The low levels of He₄H₂⁹⁺ as a piece of the body-centred cubic lattice

Nuclei 1–6, of charges 2, 1, 2, 1, 2, 2, are fixed at (0,0,0), (0,0,2), (1,1,1), (1,3,3), (2,2,2) and (3,3,3), in units of 0.8/√3. An electron in ℝ³, at distances r₁, …, r₆ from them, has H = −½Δ − 2/r₁ − 1/r₂ − 2/r₃ − 1/r₄ − 2/r₅ − 2/r₆ in atomic units. Which levels lie below −5.78, and in what order?

Bounds are rounded outwards (lower ones down, upper ones up). Gaps come from the printed bounds.

The point group C₂ makes the sites within {1,6}, {2,4} and {3,5} equivalent. Its 2 symmetry sectors are named here by a function that belongs to each, about the centroid, (s) being the invariant one. The second level of (s) is called 2(s). One s orbital on each of the 6 sites spans 3×(s) and 3×(y), and the 18 p orbitals span 9×(s) and 9×(y).

The table gives the distances Rᵢⱼ and, from their unrounded values, the potential of the other charges Zⱼ and ⟨H⟩ (rounded up) in each nucleus's own 1s orbital.
site | to 1 | to 2 | to 3 | to 4 | to 5 | to 6 | Σ Zⱼ/Rᵢⱼ | 1s energy
1 | 0 | 0.924 | 0.8 | 2.01 | 1.6 | 2.4 | 6.16 | −7.81
2 | 0.924 | 0 | 0.8 | 1.53 | 1.31 | 2.01 | 7.84 | −6.38
3 | 0.8 | 0.8 | 0 | 1.31 | 0.8 | 1.6 | 8.27 | −9.57

By Birman–Schwinger, the levels below −(3.4)²/2 are as many as the eigenvalues above 3.4 of Σ ZᵢPᵢₙ/n, where Zᵢ is site i's charge and Pᵢₙ projects on its shell n of Sturmians (hydrogen orbitals with exponent 3.4) in the inner product of −½Δ + 5.78. Past shell N, replacing 1/n by 0 can only lower that count, and by 1/(N+1) only raise it. The larger count is finite once 10/(N+1) < 3.4, from N = 2 on. Interval arithmetic gives these numbers of levels in each sector, and of states in all:
N | (s) | (y) | states | time
2 | 1–13 | 0–12 | 1–25 | 10 ms
3 | 1–3 | 1–4 | 2–7 | 20 ms
4 | 2–3 | 1–3 | 3–6 | 30 ms
6 | 3 | 2 | 5 | 0.1 s
So exactly 5 states, not counting spin, lie below −5.78.

Moving the exponent from 3.4 until a count changes encloses each level E.
level | N=4 (0.2 s) | N=6 (0.3 s) | N=9 (3.1 s) | functions | last gap/(−E)
1(s) | [−10.72, −9.80] | [−10.56, −10.36] | [−10.516, −10.468] | 855 | 0.5%
2(s) | [−7.62, −5.84] | [−7.07, −6.47] | [−6.93, −6.78] | 855 | 2%
3(s) | [−6.64, −5.15] | [−6.50, −6.32] | [−6.466, −6.438] | 855 | 0.4%
1(y) | [−9.31, −7.53] | [−8.98, −8.62] | [−8.908, −8.830] | 855 | 0.9%
2(y) | [−6.41, −5.64] | [−6.23, −6.11] | [−6.208, −6.189] | 855 | 0.3%
Of 6 pairs of levels in different sectors, these columns order 3, 6 and 6. N = 9 proves 1(s) < 1(y) < 2(s) < 3(s) < 2(y).

The first excitation, to 1(y), costs between 1.56 and 1.69.

With all lengths times 2, N = 9 gives 1(s) in [−6.44, −6.28], 1(y) in [−5.96, −5.74], 2(s) in [−5.21, −4.80], 3(s) in [−4.304, −4.235] and 2(y) in [−5.01, −4.46]. So on the way 3(s) crosses 2(y).